One biased qubit and two modes with rotating-wave and quadrature coupling

With Pauli matrices X, Y, Z and untruncated oscillators a and b, in units of a's quantum,
H = 0.1X + Z + a†a + 1.5b†b + [(0.8X − 0.8iY)a† + h.c.] + [0.6iYb† + h.c.].
Bound the ground energy E from below, by sums of squares and by constraints on the ground state's moments.

Bounds are rounded outwards (lower ones down, upper ones up). Gaps and percentages come from the printed numbers, unless stated otherwise.

H is real. A Ritz state with up to 8 quanta gives E ≤ −1.34809366, which is S ≈ 0.343 below the uncoupled level at −1.005. Dropping the squares A†A with A = 0.8X − 0.8iY + a and 1.5A†A with A = 0.4iY + b leaves −1.52 + 0.1X − 0.28Z, so E ≥ −1.8174, a gap of 1.4 S.

Any other squares A†A may be dropped too, if what remains acts on the qubit alone. Letting A combine a, a†, b, b† and qubit operators of the same symmetry gives −1.5889, closing 49% of that gap. Further terms in A, the best pair first, with the runners-up in brackets:
Za and Za†: −1.3670, 96% closed (in their place, the pair with Zb would reach about −1.5004 and that with Xa −1.5729).
Zb and Zb†: −1.3620, 97% closed (in their place, the pair with Xb would reach about −1.3636 and that with iYb −1.3645).
Xb and Xb†: −1.3583, 98% closed (in their place, the pair with iYb would reach about −1.3583 and that with Xa −1.3610).

Pruned and rounded, such a certificate is H = R + Σ Qᵢⱼvᵢ†vⱼ, with Q positive semidefinite and given by its lower triangle:
v = (1, X, iY, a, a†, b, b†, Za, Za†),
Q = [0.028; 0.05, 0.432; 0.018, −0.43, 0.758; −0.033, 0.019, −0.125, 0.063; 0.033, −0.019, 0.125, −0.061, 0.063; −0.001, −0.083, 0.492, 0.02, −0.02, 1.478; 0.001, 0.083, −0.108, 0.02, −0.02, 0, 0.022; −0.041, −0.563, 0.621, −0.07, 0.07, 0.02, −0.121, 0.778; 0.041, −0.013, 0.179, −0.07, 0.07, 0.121, −0.02, 0.061, 0.096].
Expanding reproduces H's terms with oscillators, for example:
Xa: 0.019 − 0.019 + 0.621 + 0.179 = 0.8
iYa: 0.563 − 0.013 + 0.125 + 0.125 = 0.8
iYb: −0.492 − 0.108 = −0.6
a†a: 0.063 + 0.063 + 0.778 + 0.096 = 1
b†b: 1.478 + 0.022 = 1.5
a: −0.033 + 0.033 = 0
b: −0.001 + 0.001 = 0
Za: −0.041 + 0.041 = 0
Xb: −0.083 + 0.083 = 0
a²: −0.061 + 0.061 = 0
What remains is R = −1.399, so E ≥ −1.399. This short version closes 89% of the first gap.

Allowing every A that is linear in the oscillators is the same as minimizing ⟨H⟩ over moments of degree 2 with all ⟨A†A⟩ ≥ 0, and gives −1.3579. An eigenstate also has ⟨[H, O]⟩ = 0, which that optimum violates. Of the most violated cases, these four gain most, with shares from unrounded bounds:
[H, iYb] = 0.6 + 2Xb − 1.5iYb − 0.2Zb − 1.6(Zab + Za†b) has the mean −0.073. Imposed alone, it closes 14% of what is left.
[H, Xb] = 0.6Z − 1.5Xb + 2iYb + 1.6(Zab − Za†b) − 1.2(Zb² − Zb†b) has the mean 0.068. Imposed alone, it closes 6.3% of what is left.
[H, iYa] = −0.8 − 0.8Z + 2Xa − iYa − 0.2Za − 1.6(Za² + Za†a) has the mean 0.056. Imposed alone, it closes 3.4% of what is left.
[H, Xa] = −0.8 − 0.8Z − Xa + 2iYa + 1.6(Za² − Za†a) − 1.2(Zab − Zb†a) has the mean −0.043. Imposed alone, it closes 1.5% of what is left.
A ground state has ⟨O†[H, O]⟩ ≥ 0 as well, since O cannot lower its energy. The cases that limit the fourth moments are
O = a²: ⟨1.6Xa†²a − 1.6iYa†²a + 2a†²a²⟩ ≤ 0.
O = ab: ⟨0.6iYa†b†a + 0.8Xa†b†b − 0.8iYa†b†b + 2.5a†b†ab⟩ ≤ 0.
O = b²: ⟨1.2iYb†²b + 3b†²b²⟩ ≤ 0.

In the table O runs over the products whose commutator fits the degree, and ⟨Oᵢ†[H, Oⱼ]⟩ is a positive matrix.
constraints | moments | lower bound | gap/S | time
degree 2: squares | 32 | −1.3579 | 0.029 | 8 ms
and [H, O] | 32 | −1.3556 | 0.022 | 10 ms
and O†[H, O] | 32 | −1.3556 | 0.022 | 20 ms
degree 4: squares alone | 145 | −1.3579 | 0.029 | 50 ms
and O†[H, O] for O = a², ab, b² | 145 | −1.34821 | 3.4e-4 | 40 ms
and [H, O] | 145 | −1.348154 | 1.8e-4 | 40 ms
and O†[H, O] | 145 | −1.34809389 | 6.7e-7 | 0.1 s
Squares of degree 4 alone gain nothing, as their quartic terms cannot cancel. The solver's residuals are bounded with the ground state's ‖aᵏψ‖ ≤ 1.6ᵏ and ‖bᵏψ‖ ≤ 0.4ᵏ, which follow from taking those powers for O. Maximizing ⟨H⟩ under the last row's constraints gives E ≤ −1.34777 with no trial state.

With ⟨H⟩ held below the Ritz bound, the sixth row encloses these moments of the equal mixture of ground states:
moment | first row's optimum (uncertified) | proved
⟨X⟩ | −0.320 | [−0.337, −0.333]
⟨Z⟩ | −0.282 | [−0.3063, −0.3055]
⟨Xa⟩ | −0.406 | [−0.4010, −0.4004]
⟨iYa⟩ | −0.524 | [−0.4864, −0.4855]
⟨iYb⟩ | 0.279 | [0.2587, 0.2590]
⟨a²⟩ | −0.094 | [−0.0686, −0.0677]
⟨a†a⟩ | 0.641 | [0.5964, 0.5972]
⟨b†b⟩ | 0.092 | [0.0825, 0.0827]